The anatomy of a DQG certificate for SiO₂⁺ with Si–O1 at 2.7 Å, (11e, 10o)

The model geometry is linear, with these bond lengths in Å: each Si–O 1.56. From there Si–O1 is set to 2.7 Å, the pieces moving rigidly. H is the Coulomb Hamiltonian of 11 electrons in the 10 natural orbitals of a ²B₁ CASSCF/cc-pVDZ solution, with 9 inner orbitals (7 a₁, 1 b₁, 1 b₂) kept full. This finite model is defined by its integrals in double precision, and its lower bounds say nothing about the continuum.

Orbitals (C2v labels; main atomic weights):
1 (b₂): O1 2pπ
2 (a₁): σ(Si–O2); O2 2p 54%, Si 3s 43%
3 (b₂), 4 (b₁): π(Si–O2); O2 2p 80%, Si 3p 18%
5 (a₁): σ(Si–O1); O1 2p 48%, Si 3p 19%, Si 3s 16%
6 (b₁): O1 2pπ
7 (a₁): σ*(Si–O1); O1 2p 50%, Si 3s 25%
8 (b₁), 9 (b₂): π*(Si–O2); Si 3p 65%, O2 2p 18%, non-valence 17%
10 (a₁): σ*(Si–O2); Si 3p 40%, O2 2p 14%, non-valence 29%

The determinant Φ with occupations |2222210000⟩ and unpaired spins up lies at −438.0372 hartree. E is H's lowest doublet eigenvalue, in millihartree (mEh) from there, and −E will be called the correlation energy. Which spin and symmetry blocks of the D, Q and G conditions carry the lower bound, and which squares hold its slack?

Energy bounds are rounded outwards (lower ones down, upper ones up). The gaps and percentages that follow come from the printed numbers, except the channels' shares in Φ and Ψ, which are rounded to add up to 100%.

⟨H⟩ is linear in the one- and two-electron density matrices (the moments), so its minimum under conditions that every state obeys is a lower bound, here certified in interval arithmetic. The minimizing moments are called the optimum. With annihilators a, occupations n = a†a and their total N, ⟨B†B⟩ ≥ 0 for any linear combination B of monomials aa (D), a†a† (Q) or a†a (G). For aaa (T1) or a†aa (T2), the three-electron terms cancel in ⟨B†B + BB†⟩ ≥ 0. T2′ is ⟨B†B + CC†⟩ ≥ 0, where C is of type a†aa and B adds single annihilators to it. The moments are averaged over the doublet (Φ's and Ψ's below, too), and obey the sum rules ⟨S²⟩ = 3/4 and ⟨X(N − 11)⟩ = 0 for X = 1 or a†a. So the 11 electrons form 35/2 singlet and 75/2 triplet pairs, and the 9 holes 12 and 24. The singlet operators are P(p,q) = (a_p↑a_q↓ + a_q↑a_p↓)/√2, P(p,p) = a_p↑a_p↓ and C(p,q) = (a†_p↑a_q↑ + a†_p↓a_q↓)/√2, and the triplets are represented by R(p,q) = a_p↑a_q↑ and M(p,q) = a†_p↑a_q↓. Each condition thus splits into a singlet and a triplet channel, which are matrices with a row for each operator.

Full CI (6,940 ²B₁ functions) gives a state Ψ with the leading weights |2222210000⟩ 0.580, |2222012000⟩ 0.200, |2222111000⟩ 0.133, |2211210110⟩ 0.0090, |2220210200⟩ 0.0067, |2202210020⟩ 0.0066 and occupations 1.999, 1.950, 1.941, 1.941, 1.414, 1.000, 0.602, 0.060, 0.060, 0.033. With such a weight, Φ may lie well above the Hartree–Fock determinant, which would make relative gaps look smaller. Another doublet lies only about 4.8 mEh higher, so an optimum may resemble a mixture of states more than Ψ. Ψ proves E ≤ −282.95 and is numerically exact, so a lower bound's gap to that is its own slack. DQG gives E ≥ −326.5 in 1 s, a gap of 43.55 mEh, or 15% of the correlation energy.

The multipliers found write H − L = Σ w B†B, with L the bound and w ≥ 0 in mEh, up to the sum rules and the spin average. So in Φ the squares add up to −L = 326.5 mEh. These are the largest, with the leading terms of each normalized B (all such details are uncertified).
block | terms of B that annihilate Φ | its other terms | w | ⟨B†B⟩ in Φ | product
G singlet A₁ | 0.26 C(3,9) − 0.26 C(4,8) − 0.26 C(5,7) + … | 0.37 C(6,6) + 0.36 C(1,1) − 0.25 C(3,3) − 0.25 C(4,4) − 0.19 C(2,2) + … | 2273 | 0.055 | 125
G singlet A₁ | 0.40 C(4,8) − 0.40 C(3,9) − 0.38 C(2,10) + … | 0.24 C(6,6) + 0.22 C(1,1) − 0.17 C(2,2) − 0.15 C(7,5) + 0.15 C(8,4) + … | 973 | 0.096 | 93.4
Q singlet A₁ | 0.56 P†(5,5) + 0.32 P†(2,2) + 0.31 P†(1,1) + … | 0.40 P†(7,7) + 0.08 P†(7,10) + 0.07 P†(8,8) + 0.07 P†(9,9) + … | 203 | 0.18 | 36.5
Q singlet B₁ | 0.76 P†(5,6) + … | −0.64 P†(6,7) + … | 66.0 | 0.20 | 13.2
That is 82% of the sum.

In Ψ they add up to the gap, and the bound would be exact if every B annihilated Ψ. These are the largest there.
block | terms of B that annihilate Φ | its other terms | w | ⟨B†B⟩ in Ψ | product
G singlet A₁ | 0.40 C(4,8) − 0.40 C(3,9) − 0.38 C(2,10) + … | 0.24 C(6,6) + 0.22 C(1,1) − 0.17 C(2,2) − 0.15 C(7,5) + 0.15 C(8,4) + … | 973 | 0.0050 | 4.87
G singlet A₁ | 0.26 C(3,9) − 0.26 C(4,8) − 0.26 C(5,7) + … | 0.37 C(6,6) + 0.36 C(1,1) − 0.25 C(3,3) − 0.25 C(4,4) − 0.19 C(2,2) + … | 2273 | 0.0018 | 4.09
G triplet A₁ | 0.41 M(10,10) + 0.41 M(9,9) + 0.40 M(8,8) + … | 0.09 M(6,6) + 0.06 M(9,3) − 0.06 M(8,4) + 0.05 M(10,2) − 0.03 M(7,2) + … | 380 | 0.0066 | 2.51
G triplet A₁ | 0.53 M(2,10) − 0.34 M(4,8) + 0.34 M(3,9) + … | 0.08 M(6,6) + 0.08 M(8,4) − 0.08 M(9,3) − 0.06 M(10,2) + 0.06 M(7,2) + … | 307 | 0.0073 | 2.24
That is 31% of the sum.

Each channel's share of those two sums, over all its squares before rounding, and the bound without it:
channel | rows | in Φ | in Ψ | E ≥ without it | factor on the gap
D singlet | 55 | 3% | 7% | −335.5 | ×1.21
D triplet | 45 | < 1% | 8% | −335.8 | ×1.21
Q singlet | 55 | 21% | 15% | −405.8 | ×2.82
Q triplet | 45 | < 1% | 5% | −328.0 | ×1.03
G singlet | 100 | 70% | 44% | −3470 | ×73.2
G triplet | 100 | 6% | 21% | −345.2 | ×1.43

Without the G singlet, the optimum violates G, for example on orbitals 4 [π(Si–O2)] and 8, 9 [π*(Si–O2)]. Take B₁ = a†₄↑a₉↑ and B₂ = a†₈↑a₉↑.
rounded mean of | Ψ | optimum
B₁†B₁ = (1−n₄↑)n₉↑ = n₉↑ − n₄↑n₉↑ | 0.005 | 0.261
B₂†B₂ = (1−n₈↑)n₉↑ = n₉↑ − n₈↑n₉↑ | 0.026 | 0.103
B₁†B₂ = −n₉↑a†₈↑a₄↑ | −0.002 | 0.252
In the last column the cross term's size exceeds the Cauchy–Schwarz limit √(0.261×0.103) = 0.164. For B = B₁ − B₂, ⟨B†B⟩ = 0.261 + 0.103 − 2×0.252 = −0.140, against 0.035 in Ψ.

Without the Q singlet, the optimum violates Q, for example on orbitals 5 [σ(Si–O1)] and 7 [σ*(Si–O1)]. Take B₁ = a†₇↑a†₇↓ and B₂ = a†₅↑a†₅↓.
rounded mean of | Ψ | optimum
B₁†B₁ = (1−n₇↑)(1−n₇↓) = 1 − n₇↑ − n₇↓ + n₇↑n₇↓ | 0.617 | 0.161
B₂†B₂ = (1−n₅↑)(1−n₅↓) = 1 − n₅↑ − n₅↓ + n₅↑n₅↓ | 0.214 | 0.050
B₁†B₂ = a₇↓a₇↑a†₅↑a†₅↓ = a†₅↑a†₅↓a₇↓a₇↑ | −0.360 | −0.260
In the last column the cross term's size exceeds the Cauchy–Schwarz limit √(0.161×0.050) = 0.090. For B = B₁ + B₂, ⟨B†B⟩ = 0.161 + 0.050 − 2×0.260 = −0.309, against 0.111 in Ψ.

Without the G triplet, the optimum violates G, for example on orbital 5 [σ(Si–O1)]. For B = a†₅↑a₅↓, B†B = (1−n₅↑)n₅↓ = n₅↓ − n₅↑n₅↓ has the mean 0.079 in Ψ, but −0.073 in that optimum.

Without the D triplet, the optimum violates D, for example on orbitals 4 [π(Si–O2)] and 8 [π*(Si–O2)]. For B = a₈↑a₄↑, B†B = n₄↑n₈↑ has the mean 0.003 in Ψ, but −0.009 in that optimum.

Without the D singlet, the optimum violates D, for example on orbitals 4 [π(Si–O2)], 7 [σ*(Si–O1)] and 8 [π*(Si–O2)]. Take B₁ = a₄↓a₄↑, B₂ = a₇↓a₇↑ and B₃ = a₈↓a₈↑.
rounded mean of | Ψ | optimum
B₁†B₁ = n₄↑n₄↓ | 0.954 | 0.898
B₂†B₂ = n₇↑n₇↓ | 0.219 | 0.212
B₃†B₃ = n₈↑n₈↓ | 0.014 | 0.024
B₁†B₂ = a†₄↑a†₄↓a₇↓a₇↑ | −0.004 | 0.000
B₁†B₃ = a†₄↑a†₄↓a₈↓a₈↑ | −0.106 | −0.134
B₂†B₃ = a†₇↑a†₇↓a₈↓a₈↑ | 0.001 | −0.051
For B = B₁ + B₂ + 5B₃, the last column gives ⟨B†B⟩ = 0.898 + 0.212 + 25×0.024 + 2×0.000 − 10×0.134 − 10×0.051 = −0.140, against 0.465 in Ψ.

Dropping a single symmetry block of G gives these lower bounds, and factors on the gap.
symmetry | rows | singlet | triplet
A₁ | 34 | −3433 (×72.3) | −342.6 (×1.37)
A₂ | 18 | −332.2 (×1.13) | −326.7 (×1.00)
B₁ | 24 | −334.3 (×1.18) | −327.4 (×1.02)
B₂ | 24 | −334.2 (×1.18) | −327.5 (×1.02)

Adding three-index channels to DQG, one at a time:
added | rows | E ≥ | gap closed | seconds
T1 doublet | 330 | −309.6 | 39% | 2.2
T1 quartet | 120 | −318.1 | 19% | 1.1
T2′ doublet | 1010 | −290.15 | 83% | 12
T2′ quartet | 450 | −307.7 | 43% | 2.1
all four | 1910 | −287.35 | 90% | 15